A sum of squares for a multi-spin Ising model in a transverse field on an infinite chain of period three

Each site has a spin ½ with Pauli matrices X, Y, Z, and a string is a product of these. H is the sum of h over all shifts of the site numbers by multiples of 3. Enclose the ground-state energy per cell, e₀, for
  (a) h = −2Z₃Z₄Z₅ − 2Z₂Z₃Z₄ − 3Z₁Z₂Z₃ − 3X₁ − 5X₂ − 5X₃
  (b) h = 2Z₃Z₄Z₅ + 4Z₂Z₃Z₄ + 2Z₁Z₂Z₃ − X₁ − X₂ − 2X₃

Bounds are rounded outwards (lower ones down, upper ones up). Unless stated otherwise, percentages come from the rounded numbers as printed.

(a) Giving each term its own lowest eigenvalue, e₀ ≥ −20. The aim is to write the energy as a constant plus squares A†A, whose means cannot be negative. H is unchanged by shifts. Average the ground state over them, and write ≃ between operators that then have equal means. In A†A, two strings with real coefficients leave a cross term only if they commute, and a relative factor i reverses that. Take
  A₁ = 9 − 2Z₂Z₃Z₄ − 3Z₁Z₂Z₃ − 3X₂ − 6X₃
    A₁² = 139 − 36Z₂Z₃Z₄ − 54Z₁Z₂Z₃ − 54X₂ − 108X₃ + 12Z₁Z₄ + 36X₂X₃
  A₂ = 3 − 6X₅ + 3X₆ − 2iZ₃Z₄Y₅
    A₂†A₂ = 58 − 36X₅ + 18X₆ − 36X₅X₆ − 24Z₃Z₄Z₅ ≃ 58 − 36X₂ + 18X₃ − 36X₂X₃ − 24Z₃Z₄Z₅
  A₃ = 4 − Z₃Z₄Z₅ − 4X₄ − Z₁Z₄
    A₃² = 34 − 8Z₃Z₄Z₅ − 32X₄ − 8Z₁Z₄ + 2Z₁Z₃Z₅ ≃ 34 − 8Z₃Z₄Z₅ − 32X₁ − 8Z₁Z₄ + 2Z₁Z₃Z₅
Let W = 2A₁² + 2A₂†A₂ + 3A₃², and compare it with the energy term by term:
operator | coefficient in W | in 36h
Z₃Z₄Z₅ | 2·(−24) + 3·(−8) = −72 | −72
Z₂Z₃Z₄ | 2·(−36) = −72 | −72
Z₁Z₂Z₃ | 2·(−54) = −108 | −108
X₁ | 3·(−32) = −96 | −108
X₂ | 2·(−54) + 2·(−36) = −180 | −180
X₃ | 2·(−108) + 2·18 = −180 | −180
Z₁Z₄ | 2·12 + 3·(−8) = 0 | 0
X₂X₃ | 2·36 + 2·(−36) = 0 | 0
Z₁Z₃Z₅ | 3·2 = 6 | 0
1 | 2·139 + 2·58 + 3·34 = 496 | 0
So 36h ≃ W − 496 − 12X₁ − 6Z₁Z₃Z₅. As ⟨W⟩ ≥ 0 and no string's mean exceeds 1 in size, e₀ ≥ (−496 − 12 − 6)/36 = −257/18 ≥ −14.2778.

For an upper bound, take the state (unnormalized, with Z = 1 on ↑), repeated every three sites:
  5|↑↑↑⟩ + 4|↑↑↓⟩ + 4|↑↓↑⟩ + 5|↑↓↓⟩ + 4|↓↑↑⟩ + 5|↓↑↓⟩ + 5|↓↓↑⟩ + 4|↓↓↓⟩ on sites 1, 2 and 3, with ⟨X₁⟩ = ⟨X₂⟩ = ⟨X₃⟩ = 40/41, ⟨Z₁⟩ = ⟨Z₃⟩ = ⟨Z₁Z₂⟩ = ⟨Z₂Z₃⟩ = 0, ⟨Z₁Z₂Z₃⟩ = 9/41
A term's mean is the product of its parts' means in the blocks. This gives ⟨h⟩ = −3·(9/41) − 3·(40/41) − 5·(40/41) − 5·(40/41) = −547/41 ≤ −13.3414.

Hence −14.2778 ≤ e₀ ≤ −13.3414, a gap of 7.0% of the trial energy's depth below the spectrum's mean (at 0). A ring of 12 sites gives −13.678 (uncertified). Of the unrounded lower bound's slack in that ring, in shares rounded to add up, the squares in turn hold 26%, 19%, 25%, and the leftover terms 30%.

(b) Term by term, e₀ ≥ −12. Average as before. Take
  A₁ = 3Z₁Z₂Y₃ − 3Z₂Y₃Z₄ + Z₂Z₃Y₄ − 2iZ₁Z₄ + 2iZ₂Z₅
    A₁†A₁ = 27 − 18Z₁Z₄ − 6X₃X₄ + 4Z₁Z₂Z₃X₄ − 8Z₁Z₂Z₄Z₅
  A₂ = 2 + 6Z₃Z₄Z₅ + iY₂Z₃Z₄ − 2iY₃Z₄Z₅ − iZ₃Y₄Z₅ + 3Z₂Z₅ + Z₁Z₂Z₄Z₅
    A₂†A₂ = 56 + 24Z₃Z₄Z₅ + 12Z₂Z₅ + 4Z₁Z₂Z₄Z₅ − 24X₃ − 12X₄ + 36Z₂Z₃Z₄ + 12Z₁Z₂Z₃ + 6X₂Z₃Z₄Z₅ + 2Z₁X₂Z₃Z₅ + 4X₃X₄ − 2Z₁Z₂Z₃X₄ + 6Z₁Z₄ ≃ 56 + 24Z₃Z₄Z₅ + 12Z₂Z₅ + 4Z₁Z₂Z₄Z₅ − 24X₃ − 12X₁ + 36Z₂Z₃Z₄ + 12Z₁Z₂Z₃ + 6X₂Z₃Z₄Z₅ + 2Z₁X₂Z₃Z₅ + 4X₃X₄ − 2Z₁Z₂Z₃X₄ + 6Z₁Z₄
  A₃ = 3 − 4X₂ + iZ₁Y₂Z₃ + 3iY₂Z₃Z₄ − 2Z₂Z₅
    A₃†A₃ = 39 − 24X₂ − 12Z₂Z₅ + 8Z₁Z₂Z₃ + 24Z₂Z₃Z₄ + 6Z₁Z₄ − 4Z₁X₂Z₃Z₅ − 12X₂Z₃Z₄Z₅
Let W = A₁†A₁ + 2A₂†A₂ + A₃†A₃:
operator | in W | in 24h
Z₃Z₄Z₅ | 2·24 = 48 | 48
Z₂Z₃Z₄ | 2·36 + 24 = 96 | 96
Z₁Z₂Z₃ | 2·12 + 8 = 32 | 48
X₁ | 2·(−12) = −24 | −24
X₂ | −24 | −24
X₃ | 2·(−24) = −48 | −48
Z₁Z₄ | −18 + 2·6 + 6 = 0 | 0
X₃X₄ | −6 + 2·4 = 2 | 0
Z₁Z₂Z₃X₄ | 4 + 2·(−2) = 0 | 0
Z₁Z₂Z₄Z₅ | −8 + 2·4 = 0 | 0
Z₂Z₅ | 2·12 − 12 = 12 | 0
X₂Z₃Z₄Z₅ | 2·6 − 12 = 0 | 0
Z₁X₂Z₃Z₅ | 2·2 − 4 = 0 | 0
1 | 27 + 2·56 + 39 = 178 | 0
So 24h ≃ W − 178 + 16Z₁Z₂Z₃ − 2X₃X₄ − 12Z₂Z₅. Thus e₀ ≥ (−178 − 16 − 2 − 12)/24 = −26/3 ≥ −8.6667.

For an upper bound, take the state, repeated every three sites:
  7|↓↑↑⟩ + |↓↓↑⟩ on sites 2, 3 and 4, with ⟨X₂⟩ = ⟨X₄⟩ = 0, ⟨Z₂⟩ = −1, ⟨X₃⟩ = 7/25, ⟨Z₄⟩ = 1, ⟨Z₂Z₃⟩ = ⟨Z₂Z₃Z₄⟩ = −24/25, ⟨Z₃Z₄⟩ = 24/25
This gives ⟨h⟩ = 2·(24/25)·(−1) + 4·(−24/25) + 2·(−24/25) − 2·(7/25) = −8.24.

Hence −8.6667 ≤ e₀ ≤ −8.24, a gap of 5.2% of the trial energy's depth below the spectrum's mean (at 0). A ring of 12 sites gives −8.386. The squares hold 11%, 26%, 19%, and the leftover terms 44%.